Stability against breakup of charges (+2, −1, −1, −1) of masses (10, 5, 1, 1) in a plane

Four point charges move in a continuous plane, with H = Σ pᵢ²/2mᵢ + Σᵢ<ⱼ qᵢqⱼ/rᵢⱼ and ħ = 1. Particles 1 to 4 have charges +2, −1, −1, −1 and masses 10, 5, 1, 1. E is the bottom of the spectrum, at zero total momentum, with identical particles symmetric in space. Labels such as 12 name groups of particles. Is there a bound state, and by how much?

All bounds are rounded outwards (lower ones down, upper ones up), with T and the required −V rounded up. Percentages come from the printed numbers and, except the first trial function's, are rounded down.

By the HVZ theorem the continuum starts at the lowest breakup into two fragments. A trial energy proves binding only against lower bounds on those. A fragment with no attraction counts as 0, and a pair with attraction −g/r and ν = 1/mᵢ + 1/mⱼ has −2g²/ν. Triples are bounded below by a verified local energy (Barta) or by their pairs. Upper bounds come from Gaussians or from their own breakups. Rounded outwards:
12: g = 2, ν = 0.3, energy [−26.6667, −26.6666]
13, 14: g = 2, ν = 1.1, energy [−7.2728, −7.2727]
123, 124: [−28.8647, −28.7706], at least 7.8% below its pair 12
134: [−10.8188, −10.7860], at least 48% below its pair 13

The breakups, up to symmetry, are:
fragments | their charges | energy
123 + 4 | 0, −1 | [−28.8647, −28.7706]
12 + 34 | +1, −2 | [−26.6667, −26.6666]
134 + 2 | 0, −1 | [−10.8188, −10.7860]
13 + 24 | +1, −2 | [−7.2728, −7.2727]
234 + 1 | −3, +2 | 0
The lowest is 123 + 4.

A first trial function is exp(−Σ aᵢⱼrᵢⱼ²), with a₁₂ = 70, a₁₃ = a₁₄ = 0.56 and the rest zero. Its kinetic energy is Σaν ≈ (70 × 0.3 + 2 × 0.56 × 1.1) ≈ 22.23. Each ⟨1/r⟩ is √(2π/Ω), where Ω is the pair's resistance in a network of conductances aᵢⱼ: Ω₁₂ = 0.01429, Ω₁₃ = Ω₁₄ = 1.786, Ω₂₃ = Ω₂₄ = 1.800, Ω₃₄ = 3.571. The potential energy is −2 × 20.97 − 4 × 1.876 + 2 × 1.868 + 1.326 ≈ −44.38. The total, about −22.15, is 23% short of −28.8647.

Sums of such Gaussians, symmetrized and with every aᵢⱼ locally optimized as a random search adds terms, under a growing cap on their widths, give in ball arithmetic the upper bounds U. Margins are relative, and rounded down.
Gaussians | U | margin below −28.8647 | below −28.7706 (no proof) | seconds
1 | −22.57 | −21.9% | −21.6% | 0.03
3 | −27.94 | −3.21% | −2.89% | 0.1
8 | −28.80 | −0.225% | 0.102% | 0.3
20 | −28.9855 | 0.418% | 0.746% | 1.0
60 | −29.0370 | 0.596% | 0.925% | 2.5
200 | −29.0414 | 0.612% | 0.941% | 11

U first passes −28.8647 with 20 Gaussians. The system is bound, by at least 0.176. A separate splitting of H into triples gives E ≥ −29.415, so the binding energy is at most 0.645.

In the last trial state (⟨1/r⟩ is rounded so as to raise the energy, and ⟨r⟩ is uncertified):
pairs | qᵢqⱼ | ⟨1/r⟩ | ⟨r⟩ | ⟨r⟩ of the pair alone
12 | −2 | 26.411 | 0.0762 | 0.0750
13, 14 | −2 | 3.0129 | 0.833 | 0.275
23, 24 | +1 | 2.7765 | 0.837 | –
34 | +1 | 1.2392 | 1.35 | –
Its potential energy is thus V ≤ −58.081, and its kinetic energy is found to be T ≤ 89.397/m₁ + 87.376/m₂ + 1.3134/m₃ + 1.3134/m₄. For other masses the same state, best dilated, gives E ≤ −V²/(4T). That proves binding if it's below each breakup whose fragments don't have opposite charges, since a 1/r tail binds any that do. For a fragment of three or more, lighter particles keep the lower bound, and ones f times as heavy at worst multiply it by f. For example:
change | T | E ≤ | those breakups ≥ | verdict
m₁ × 0.97 | 29.319 | −28.764 | −28.865 (123 + 4) | undecided
m₁ × 1.03 | 28.782 | −29.301 | −29.731 (123 + 4) | undecided
m₂ × 0.97 | 29.583 | −28.507 | −28.865 (123 + 4) | undecided
m₂ × 1.03 | 28.533 | −29.557 | −29.731 (123 + 4) | undecided
m₃ × 0.97 | 29.083 | −28.998 | −28.865 (123 + 4) | bound
m₃ × 1.03 | 29.004 | −29.077 | −29.731 (123 + 4) | undecided
m₃ and m₄ × 0.97 | 29.123 | −28.958 | −28.865 (123 + 4) | bound
m₃ and m₄ × 1.03 | 28.966 | −29.115 | −29.731 (123 + 4) | undecided
At the original masses it's enough that −V ≥ 57.907 > √(4 × 29.042 × 28.8647). The repulsions add up to at most 6.793 and can only raise thresholds, so they could all be 2.5% stronger.